Binary alloy on the triangular lattice, with V₁, V₂, V₃, V₄ and V₅

The infinite triangular lattice consists of the integer points (x, y), with metric R² = x² + xy + y². Each site has an occupation n = 0 or 1, and H = Σ V nᵢnⱼ, counting each pair once, with couplings labelled by symmetry class. A solute atom has n = 1, and a host atom n = 0.

class | R² | example | pairs per site
1 | 1 | (0,0) to (1,0) | 3
2 | 3 | (0,0) to (1,1) | 3
3 | 4 | (0,0) to (2,0) | 3
4 | 7 | (0,0) to (2,1) | 6
5 | 9 | (0,0) to (3,0) | 3

Bound the least energy per site E₀ at each concentration θ from 0 to 1/2, for (V₁, V₂, V₃, V₄, V₅) = (3, −1, 1, 1, −1), (10, 2, −1, 1, −1), (5, −4, 1, 3, 3) and (6, 1, 1, −1, −1).

With spatial averages θ = ⟨n⟩ and P = ⟨nᵢnⱼ⟩, the energy per site is E = 3V₁P₁ + 3V₂P₂ + 3V₃P₃ + 6V₄P₄ + 3V₅P₅. An inequality that holds in every state of a small cluster can be averaged over all the cluster's symmetry images. That makes it a linear constraint on these moments in any configuration, periodic or not. Below, a, b, c, … are the values on a cluster's sites, in order, and brackets give the classes of their pairs. Coexisting domains of two structures attain the chord between their points (θ, E). Kanamori's method proves a chord to be E₀ by writing E minus the chord as a sum of nonnegative terms.

For (3, −1, 1, 1, −1), E = 9P₁ − 3P₂ + 3P₃ + 6P₄ − 3P₅. A search of periodic cells suggests these structures, with moments (θ, P₁, P₂, P₃, P₄, P₅):
I: the pure host; (0, 0, 0, 0, 0, 0); E = 0
II: solute atoms only where x − y ≡ 0 mod 3 (3-site √3×√3 cell); (1/3, 0, 1/3, 0, 0, 1/3); E = −2
III: host atoms only where x − y ≡ 0 mod 3 (3-site √3×√3 cell); (2/3, 1/3, 2/3, 1/3, 1/3, 2/3); E = 2

On the pair a (0,0), b (3,0) [in class 5], L₁ = ⟨a(1−b)⟩ = θ − P₅ ≥ 0.
On the right triangle a (0,0), b (2,0), c (1,2) [bc in class 2; ab in 3; ac in 4], the integer N = a+b−c has ⟨N⟩ = θ and ⟨N²⟩ = 3θ − 2P₂ + 2P₃ − 2P₄, so N(N−1) ≥ 0 gives L₂ = θ − P₂ + P₃ − P₄ ≥ 0.
Chord I–II is exact, as E + 6θ = 3L₁ + 3L₂ + 9P₁ + 9P₄ ≥ 0.
On (3,0), (0,1), (1,3) [all pairs in class 4], (a+b+c−1)(a+b+c−2) ≥ 0 gives L₃ = 1 − 3θ + 3P₄ ≥ 0.
On (0,0), (1,0), (0,1) [all pairs in class 1], (a+b+c−1)(a+b+c−2) ≥ 0 gives L₄ = 1 − 3θ + 3P₁ ≥ 0.
Chord II–III is exact, as E − (12θ − 6) = 3L₁ + 3L₂ + 3L₃ + 3L₄ ≥ 0.

A linear program at fixed θ also bounds E₀, starting from the range that the one-site moment leaves each term alone (Fréchet's inequalities). At the θ of II these already give E₀ ≥ −2, which it attains. The L add nothing there.

For (10, 2, −1, 1, −1), E = 30P₁ + 6P₂ − 3P₃ + 6P₄ − 3P₅. The candidates are:
I: θ = 0, E = 0
IV: solute atoms only at (0,0), with periods (2,0), (0,2) (4-site 2×2 cell); (1/4, 0, 0, 1/4, 0, 0); E = −3/4
II: θ = 1/3, E = 1
V: solute atoms only where y ≡ 0 mod 2 (2-site cell); (1/2, 1/6, 1/6, 1/2, 1/6, 1/6); E = 5

On (0,0), (3,0), (0,2) [ac in 3; bc in 4; ab in 5], (b+c−a)(b+c−a−1) ≥ 0 gives L₅ = θ − P₃ + P₄ − P₅ ≥ 0.
Chord I–IV is exact, as E + 3θ = 3L₅ + 30P₁ + 6P₂ + 3P₄ ≥ 0.
On the rhombus a (0,0), b (1,0), c (0,1), d (1,1) [ab, ac, bc, bd, cd in 1; ad in 2], N = a+b+c+d has ⟨N⟩ = 4θ and ⟨N²⟩ = 4θ + 10P₁ + 2P₂, so (N−1)(N−2) ≥ 0 gives L₆ = 1 − 4θ + 5P₁ + P₂ ≥ 0.
Chord IV–II is exact, as E − (21θ − 6) = 3L₅ + 6L₆ + 3P₄ ≥ 0.
Chord II–V is exact, as E − (24θ − 7) = L₃ + 3L₅ + 6L₆ ≥ 0.
The formation energies E − 36θ are −39/4 (IV), −11 (II) and −13 (V). At θ = 1/2 the linear program's bound, with Fréchet's inequalities always kept, drops from 5 to 9/2 without L₃, 4 without L₅ and 4 without L₆. No other single L matters there.

For (5, −4, 1, 3, 3), E = 15P₁ − 12P₂ + 3P₃ + 18P₄ + 9P₅. The candidates are:
I: θ = 0, E = 0
VI: solute atoms only where x − y ≡ 0, 3 mod 10 (10-site cell); (1/5, 0, 2/15, 0, 0, 1/15); E = −1
II: θ = 1/3, E = −1
VII: solute atoms only where x − y ≡ 0, 1, 3, 6 mod 8 (8-site cell); (1/2, 1/6, 5/12, 1/6, 1/6, 1/3); E = 4

On (0,0), (3,0), (1,1) [ac, bc in 2; ab in 5], (a+b−c)(a+b−c−1) ≥ 0 gives L₇ = θ − 2P₂ + P₅ ≥ 0.
On the centred triangle a (0,0), b (3,0), c (1,1), d (0,3) [ac, bc, cd in 2; ab, ad, bd in 5], N = a+b−c+d has ⟨N⟩ = 2θ and ⟨N²⟩ = 4θ − 6P₂ + 6P₅, so N(N−1) ≥ 0 gives L₈ = θ − 3P₂ + 3P₅ ≥ 0.
Chord I–VI is exact, as E + 5θ = 3L₇ + 2L₈ + 15P₁ + 3P₃ + 18P₄ ≥ 0.
On a (1,0), b (3,0), c (0,1), d (3,1), e (0,3), f (1,3), add these lines, whose means follow the arrows:
  −(a + b + c + d + e + f) → −6θ
  ac + bd + ef → 3P₁
  ab + ce + df → 3P₃
  ad + ae + bc + bf + cf + de → 6P₄
  af + be + cd → 3P₅
Over 2⁶ states the least sum is −1, so L₉ = 1 − 6θ + 3P₁ + 3P₃ + 6P₄ + 3P₅ ≥ 0.
Chord VI–II is exact, as E + 1 = 6L₇ + L₉ + 12P₁ + 12P₄ ≥ 0.
On the sites of L₉, add:
  −2(a + b + c + d + e + f) → −12θ
  ac + bd + ef → 3P₁
  ab + ce + df → 3P₃
  ad + ae + bc + bf + cf + de → 6P₄
  af + be + cd → 3P₅
Over 2⁶ states the least sum is −3, so L₁₀ = 1 − 4θ + P₁ + P₃ + 2P₄ + P₅ ≥ 0.
Chord II–VII is exact, as E − (30θ − 11) = 4L₃ + 4L₄ + 6L₇ + 3L₁₀ ≥ 0.
The formation energies E − 33θ are −38/5 (VI), −12 (II) and −25/2 (VII). At θ = 1/3 the linear program's bound drops from −1 to −5/3 without L₇. No other single L matters there.

For (6, 1, 1, −1, −1), E = 18P₁ + 3P₂ + 3P₃ − 6P₄ − 3P₅. The candidates are:
I: θ = 0, E = 0
VIII: solute atoms only where 2x − y ≡ 0 mod 7 (7-site √7×√7 cell); (1/7, 0, 0, 0, 1/14, 0); E = −3/7
IX: solute atoms only at (0,0), (1,1), with periods (3,0), (0,3) (9-site 3×3 cell); (2/9, 0, 1/9, 0, 0, 2/9); E = −1/3
II: θ = 1/3, E = 0
X: solute atoms only where x − y ≡ 0, 1 mod 4 (4-site cell); (1/2, 1/6, 1/3, 1/6, 1/3, 1/6); E = 2

On a (0,−1), b (−1,0), c (2,0), d (1,1), e (0,2) [ab, cd, de in 1; ce in 3; ac, ad, bd, be in 4; ae, bc in 5], N = c+d+e−a−b has ⟨N⟩ = θ and ⟨N²⟩ = 5θ + 6P₁ + 2P₃ − 8P₄ − 4P₅, so N(N−1) ≥ 0 gives L₁₁ = 2θ + 3P₁ + P₃ − 4P₄ − 2P₅ ≥ 0.
Chord I–VIII is exact, as E + 3θ = (3/2)L₁₁ + (27/2)P₁ + 3P₂ + (3/2)P₃ ≥ 0.
On a (0,0), b (1,0), c (2,0), d (0,1), e (1,1), f (2,1), g (0,2), k (1,2), add:
  −(a + b + c + d + e + f + g + k) → −8θ
  ab + ad + bc + bd + be + ce + cf + de + dg + ef + eg + ek + fk + gk → 14P₁
  ae + bf + bg + cd + ck + dk + fg → 7P₂
  ac + ag + bk + cg + df → 5P₃
  af + ak → 2P₄
Over 2⁸ states the least sum is −1, so L₁₂ = 1 − 8θ + 14P₁ + 7P₂ + 5P₃ + 2P₄ ≥ 0.
On a (0,−1), b (1,−1), c (2,−1), d (−1,0), e (0,0), f (1,0), g (2,0), k (−1,1), l (0,1), m (1,1), o (2,1), p (−1,2), r (0,2), s (1,2), add:
  2(c + p) + a + d + o + s − 2(e + f + l + m) → 0
  3(ab + bc + be + bf + cf + cg + dk + ef + ek + el + fg + fm + gm + go + kl + kp + lm + lp + lr + mr + pr + rs) + 2fl + ae + de + mo + ms → 72P₁
  2(bg + em + kr) + af + dl + fo + ls − (ak + bd + gs + or) → 6P₂
  2(ac + co + dp + ps) + bm + eg + er + km − (al + df + fs + lo) − 2(cl + fp) → 4P₃
  −(am + dm + eo + es) − 2(ap + br + cd + cs + gk + op) − 3(bp + ck + cr + gp) → −28P₄
  −2(ar + bs + dg + ko) − 4cp → −12P₅
Over 2¹⁴ states the least sum is −2, so L₁₃ = 1 + 36P₁ + 3P₂ + 2P₃ − 14P₄ − 6P₅ ≥ 0.
Chord VIII–IX is exact, as E − ((6/5)θ − 3/5) = (3/5)L₁₁ + (3/10)L₁₂ + (3/10)L₁₃ + (6/5)P₁ + (3/10)P₃ ≥ 0.
On a (0,0), b (1,0), c (3,0), d (0,1) [ab, ad, bd in 1; bc in 3; cd in 4; ac in 5], N = a+b−c+d has ⟨N⟩ = 2θ and ⟨N²⟩ = 4θ + 6P₁ − 2P₃ − 2P₄ − 2P₅, so N(N−1) ≥ 0 gives L₁₄ = θ + 3P₁ − P₃ − P₄ − P₅ ≥ 0.
On a (0,0), b (1,0), c (2,0), d (0,1), e (1,1), f (0,2), add:
  −(a + b + c + d + e + f) → −6θ
  ab + ad + bc + bd + be + ce + de + df + ef → 9P₁
  ae + bf + cd → 3P₂
  ac + af + cf → 3P₃
Over 2⁶ states the least sum is −1, so L₁₅ = 1 − 6θ + 9P₁ + 3P₂ + 3P₃ ≥ 0.
Chord IX–II is exact, as E − (3θ − 1) = (9/14)L₁₁ + (3/14)L₁₃ + (3/7)L₁₄ + (11/14)L₁₅ ≥ 0.
On the sites of L₁₅, add:
  −2(a + b + c + d + e + f) → −12θ
  ab + ad + bc + bd + be + ce + de + df + ef → 9P₁
  ae + bf + cd → 3P₂
  ac + af + cf → 3P₃
Over 2⁶ states the least sum is −3, so L₁₆ = 1 − 4θ + 3P₁ + P₂ + P₃ ≥ 0.
On a (0,−1), b (−1,0), c (1,0), d (2,0), e (0,1), f (1,1), g (0,2), add:
  2(a + b) − (c + d + e + f + g) → −θ
  ab + cd + ce + cf + df + ef + eg + fg → 8P₁
  cg + de − (ac + be) → 0, in class 2
  dg − (ae + bc) → −P₃
  −(ad + af + bf + bg) → −4P₄
  −(ag + bd) → −2P₅
Over 2⁷ states the least sum is −1, so L₁₇ = 1 − θ + 8P₁ − P₃ − 4P₄ − 2P₅ ≥ 0.
Chord II–X is exact, as E − (12θ − 4) = (1/4)L₄ + (3/4)L₁₁ + 3L₁₆ + (3/4)L₁₇ ≥ 0.
The formation energies E − 15θ are −18/7 (VIII), −11/3 (IX), −5 (II) and −11/2 (X). At θ = 1/2 the linear program's bound drops from 2 to 127/64 without L₄, 51/38 without L₁₁, 14/11 without L₁₆ and 7/4 without L₁₇. No other single L matters there.

The searches whose results were kept took 0.9 s.